Three different atoms in a one-dimensional trap

Atoms A, B and C of masses 3, 3 and 1 move on a continuous line, each in a harmonic trap with ħ = ω = 1. Pairs repel by gδ(x − x′), with g(AB) = 2, g(AC) = 1 and g(BC) = 2. E is the third level of even parity of the internal motion, without the centre of mass's ½.

Bounds are rounded outwards (lower ones down, upper ones up). Gaps come from the printed numbers.

In mass-scaled coordinates this is a plane oscillator, where a pair of reduced mass μ makes a δ line of strength γ = g√μ: 2√(3/2) = 2.4495 for AB, 1√(3/4) = 0.86603 for AC and 2√(3/4) = 1.7321 for BC. Each ordering fills a wedge of angle φ, with cos²φ = (3/2) × (3/4)/3² = 1/8 (69.295°) for BAC, cos²φ = (3/2) × (3/4)/3² = 1/8 (69.295°) for ABC and cos²φ = (3/4) × (3/4)/1² = 9/16 (41.410°) for ACB. Free levels are 1, 3, 3, 3, 5, 5, 5, 5, …, and hard cores on all three pairs give 1 + 180°/41.410° in ACB, so 3 ≤ E ≤ 5.347.

In the free states with (2, 0), (1, 1) and (0, 2) quanta along and across AB, √π V = 2.4495 × [[1, 0, 0], [0, 0, 0], [0, 0, 1/2]] + 0.86603 × [[51/128, −0.1462, 21/128], [−0.1462, 21/64, 0.3800], [21/128, 0.3800, 99/128]] + 1.7321 × [[51/128, 0.1462, 21/128], [0.1462, 21/64, −0.3800], [21/128, −0.3800, 99/128]] ≈ [[3.485, 0.127, 0.426], [0.127, 0.853, −0.329], [0.426, −0.329, 3.234]], with eigenvalues 0.796, 2.970 and 3.807, so first order estimates 3 + 2.970/√π = 4.676.

Weinstein weakens each line by letting it act on only n Hermite modes. With G their free resolvent, each negative eigenvalue of 1/γ + G(ε) is a level lifted above ε. Take ε = 3.31 and the mode exp(−x²/2), which leaves 2.81 for the motion across. On one line G = Γ(−1.155)/2Γ(−0.655) = −0.79081. Between lines √π G = Σⱼ C(2j, j) 4⁻ʲ cos²ʲφ/(2j + 1 − ε):
AB and AC: −1/2.31 − (1/16)/0.31 + (3/512)/1.69 + (5/8192)/3.69 + 6.68×10⁻⁵/5.69 + …, so the whole series gives G = −0.35593
AB and BC: −1/2.31 − (1/16)/0.31 + (3/512)/1.69 + (5/8192)/3.69 + 6.68×10⁻⁵/5.69 + …, so G = −0.35593
AC and BC: −1/2.31 − (9/32)/0.31 + (243/2048)/1.69 + 0.0556/3.69 + 0.0274/5.69 + …, so G = −0.70351.
On AB, AC and BC, 1/γ + G = [[0.40825 − 0.79081, −0.35593, −0.35593], [−0.35593, 1.15470 − 0.79081, −0.70351], [−0.35593, −0.70351, 0.57735 − 0.79081]], with eigenvalues −1.05, −0.024 and 0.845. Of four free levels under 3.31, two can stay, so E ≥ 3.31. At 3.36, [[−0.246, −0.335, −0.335], [−0.335, 0.501, −0.626], [−0.335, −0.626, −0.077]] lifts one of four, too few.

Rayleigh–Ritz with polynomials in each wedge's polar coordinates gives upper bounds. Gaps are relative to the shift from 3, about 0.951.
n | trial functions | lower | upper | gap | time
1 | hard cores | 3.31 | 5.35 | 215% | 0.13 s
2 | 19 | 3.944 | 4.018 | 7.8% | 0.14 s
4 | 61 | 3.95094 | 3.95129 | 0.037% | 0.18 s
8 | 127 | 3.951192 | 3.951268 | 0.0080% | 0.25 s
16 | 271 | 3.951245 | 3.951268 | 0.0024% | 0.47 s
32 | 433 | 3.9512600 | 3.9512673 | 0.00077% | 1.5 s
So 3.9512600 ≤ E ≤ 3.9512673. Eight modes give 3.534 without AB (whose trial ⟨V⟩ is 0.175), 3.792 without AC (whose trial ⟨V⟩ is 0.153) and 3.698 without BC (whose trial ⟨V⟩ is 0.199).

The same methods enclose the other low levels of this symmetry.
level | free | bounds (lower at n = 8) | all cores hard
lowest | 1 | [2.4565, 2.4580] | 1 + 180°/69.295° ≈ 3.598 in BAC
second | 3 | [3.273161, 3.273172] | 1 + 180°/69.295° ≈ 3.598 in ABC
fourth | 3 | [4.3026, 4.3065] | 3 + 180°/69.295° ≈ 5.598 in BAC
fifth | 5 | [5.241981, 5.242003] | 3 + 180°/69.295° ≈ 5.598 in ABC
sixth | 5 | [5.516544, 5.516569] | 1 + 360°/69.295° ≈ 6.195 in BAC

Scaling all couplings:
g(AB), g(AC), g(BC) | lower at n = 16 | upper
0.2, 0.1, 0.2 | 3.1572679 | 3.1572681
1, 0.5, 1 | 3.6140548 | 3.6140572
4, 2, 4 | 4.333049 | 4.333094
20, 10, 20 | 5.0687493 | 5.0687527